Local energies for the spin-1/2 XXZ model on a graph of six sites and twelve bonds

The bonds ⟨ij⟩ are 1–2, 1–3, 1–4, 1–5, 2–5, 2–6, 3–4, 3–5, 3–6, 4–5, 4–6, 5–6. H = Σ J [Δ SᵢᶻSⱼᶻ − SᵢˣSⱼˣ − SᵢʸSⱼʸ], in the sector whose total Sᶻ is N below its maximum. Enclose the lowest eigenvalue E₀ for
  (a) N = 2; J = 16 on 3–5, 4–5, 8 on 1–5, 2–5, 5–6 and 4 elsewhere; Δ = −2
  (b) N = 2; J = 4; Δ = 1
  (c) N = 2; J = 4; Δ = 2

Bounds are rounded outwards (lower ones down, upper ones up). Percentages come from the rounded numbers as printed.

(a) No off-diagonal element is positive, so by Perron–Frobenius some ground state is nonnegative and has every symmetry. Up to the site permutations (1 6) and (3 4), the amplitudes (with their weights) are ψ₁ on ↓↓↑↑↑↑ (2), ψ₂ on ↓↑↓↑↑↑ (4), ψ₃ on ↓↑↑↑↓↑ (2), ψ₄ on ↓↑↑↑↑↓ (1), ψ₅ on ↑↓↓↑↑↑ (2), ψ₆ on ↑↓↑↑↓↑ (1), ψ₇ on ↑↑↓↓↑↑ (1), ψ₈ on ↑↑↓↑↓↑ (2). The weight w counts the configurations that share an amplitude. H is symmetric for the squared norm Σ wψ², and ⟨H⟩ = Σ wψ(Hψ)/Σ wψ². On the amplitudes, H acts as
  (Hψ)₁ = −14ψ₁ − 4ψ₃ − 2ψ₄ − 4ψ₅ − 4ψ₆
  (Hψ)₂ = −4ψ₂ − 8ψ₃ − 2ψ₄ − 2ψ₅ − 2ψ₇ − 4ψ₈
  (Hψ)₃ = −4ψ₁ − 16ψ₂ + 18ψ₃ − 4ψ₄ − 2ψ₆ − 4ψ₈
  (Hψ)₄ = −4ψ₁ − 8ψ₂ − 8ψ₃ − 2ψ₄
  (Hψ)₅ = −4ψ₁ − 4ψ₂ − 8ψ₆ − 4ψ₈
  (Hψ)₆ = −8ψ₁ − 4ψ₃ − 16ψ₅ + 14ψ₆
  (Hψ)₇ = −8ψ₂ + 6ψ₇ − 16ψ₈
  (Hψ)₈ = −8ψ₂ − 4ψ₃ − 4ψ₅ − 8ψ₇ + 8ψ₈
The row sums are −28, −22, −12, −22, −20, −14, −18, −16, so E₀ ≥ −28 (Gershgorin).

For any positive ψ, the lowest level is a weighted average of the entry-by-entry ratios Hψ/ψ, as the overlap of ψ with that nonnegative ground state shows. So the least ratio is a lower bound (Barta), while ⟨H⟩ is an upper bound. ψ = (5, 3, 3, 4, 3, 3, 3, 3) gives Hψ = (−114, −68, −48, −76, −68, −58, −54, −48), with ratios of about −22.8, −22.67, −16, −19, −22.67, −19.33, −18, −16. The least gives E₀ ≥ −114/5 = −22.8, and ⟨H⟩ = (−1140 − 816 − 288 − 304 − 408 − 174 − 162 − 288)/(50 + 36 + 18 + 16 + 18 + 9 + 9 + 18) = −1790/87 ≤ −20.5747.

ψ = (19, 9, 8, 11, 11, 11, 7, 7) gives Hψ = (−408, −186, −170, −234, −228, −206, −142, −148), with ratios of about −21.47, −20.67, −21.25, −21.27, −20.73, −18.73, −20.29, −21.14. The least gives E₀ ≥ −408/19 ≥ −21.4737, and ⟨H⟩ = (−15504 − 6696 − 2720 − 2574 − 5016 − 2266 − 994 − 2072)/(722 + 324 + 128 + 121 + 242 + 121 + 49 + 98) ≤ −20.9650.

Hence −21.4737 ≤ E₀ ≤ −20.9650, a gap of 7.3% of the trial energy's depth below the best unsymmetrized configuration (at −14). Numerically (uncertified) E₀ ≈ −20.9866, so the lower bound has 96% of the slack.

(b) Now
  (Hψ)₁ = 2ψ₁ − 2ψ₃ − 2ψ₄ − 4ψ₅ − 2ψ₆
  (Hψ)₂ = −2ψ₂ − 2ψ₃ − 2ψ₄ − 2ψ₅ − 2ψ₇ − 2ψ₈
  (Hψ)₃ = −2ψ₁ − 4ψ₂ − 2ψ₃ − 2ψ₄ − 2ψ₆ − 4ψ₈
  (Hψ)₄ = −4ψ₁ − 8ψ₂ − 4ψ₃ − 4ψ₄
  (Hψ)₅ = −4ψ₁ − 4ψ₂ − 4ψ₅ − 2ψ₆ − 2ψ₈
  (Hψ)₆ = −4ψ₁ − 4ψ₃ − 4ψ₅
  (Hψ)₇ = −8ψ₂ − 4ψ₈
  (Hψ)₈ = −4ψ₂ − 4ψ₃ − 2ψ₅ − 2ψ₇ − 4ψ₈
The row sums are −8, −12, −16, −20, −16, −12, −12, −16, so E₀ ≥ −20.

ψ = (3, 4, 5, 6, 5, 4, 4, 5) gives Hψ = (−44, −58, −72, −88, −66, −52, −52, −74), with ratios of about −14.67, −14.5, −14.4, −14.67, −13.2, −13, −13, −14.8. The least gives E₀ ≥ −74/5 = −14.8, and ⟨H⟩ = (−264 − 928 − 720 − 528 − 660 − 208 − 208 − 740)/(18 + 64 + 50 + 36 + 50 + 16 + 16 + 50) = −1064/75 ≤ −14.1866.

ψ = (8, 11, 14, 17, 12, 10, 10, 14) gives Hψ = (−114, −156, −198, −244, −172, −136, −144, −200), with ratios of about −14.25, −14.18, −14.14, −14.35, −14.33, −13.6, −14.4, −14.29. The least gives E₀ ≥ −72/5 = −14.4, and ⟨H⟩ = (−1824 − 6864 − 5544 − 4148 − 4128 − 1360 − 1440 − 5600)/(128 + 484 + 392 + 289 + 288 + 100 + 100 + 392) ≤ −14.2236.

Hence −14.4 ≤ E₀ ≤ −14.2236, a gap of 1.7% of the trial energy's depth below the best unsymmetrized configuration (at −4). Numerically E₀ ≈ −14.2255, so the lower bound has 99% of the slack.

(c) Now
  (Hψ)₁ = 4ψ₁ − 2ψ₃ − 2ψ₄ − 4ψ₅ − 2ψ₆
  (Hψ)₂ = −2ψ₂ − 2ψ₃ − 2ψ₄ − 2ψ₅ − 2ψ₇ − 2ψ₈
  (Hψ)₃ = −2ψ₁ − 4ψ₂ − 4ψ₃ − 2ψ₄ − 2ψ₆ − 4ψ₈
  (Hψ)₄ = −4ψ₁ − 8ψ₂ − 4ψ₃ − 8ψ₄
  (Hψ)₅ = −4ψ₁ − 4ψ₂ − 6ψ₅ − 2ψ₆ − 2ψ₈
  (Hψ)₆ = −4ψ₁ − 4ψ₃ − 4ψ₅
  (Hψ)₇ = −8ψ₂ − 4ψ₈
  (Hψ)₈ = −4ψ₂ − 4ψ₃ − 2ψ₅ − 2ψ₇ − 6ψ₈
The row sums are −6, −12, −18, −24, −18, −12, −12, −18, so E₀ ≥ −24.

ψ = (2, 2, 3, 4, 3, 2, 2, 3) gives Hψ = (−22, −34, −48, −68, −44, −32, −28, −48), with ratios of about −11, −17, −16, −17, −14.67, −16, −14, −16. The least gives E₀ ≥ −17, and ⟨H⟩ = (−88 − 272 − 288 − 272 − 264 − 64 − 56 − 288)/(8 + 16 + 18 + 16 + 18 + 4 + 4 + 18) = −796/51 ≤ −15.6078.

ψ = (5, 7, 10, 15, 8, 6, 6, 10) gives Hψ = (−74, −112, −160, −236, −128, −92, −96, −156), with ratios of about −14.8, −16, −16, −15.73, −16, −15.33, −16, −15.6. The least gives E₀ ≥ −16, and ⟨H⟩ = (−740 − 3136 − 3200 − 3540 − 2048 − 552 − 576 − 3120)/(50 + 196 + 200 + 225 + 128 + 36 + 36 + 200) = −2416/153 ≤ −15.7908.

Hence −16 ≤ E₀ ≤ −15.7908, a gap of 2.7% of the trial energy's depth below the best unsymmetrized configuration (at −8). Numerically E₀ ≈ −15.7954, so the lower bound has 98% of the slack.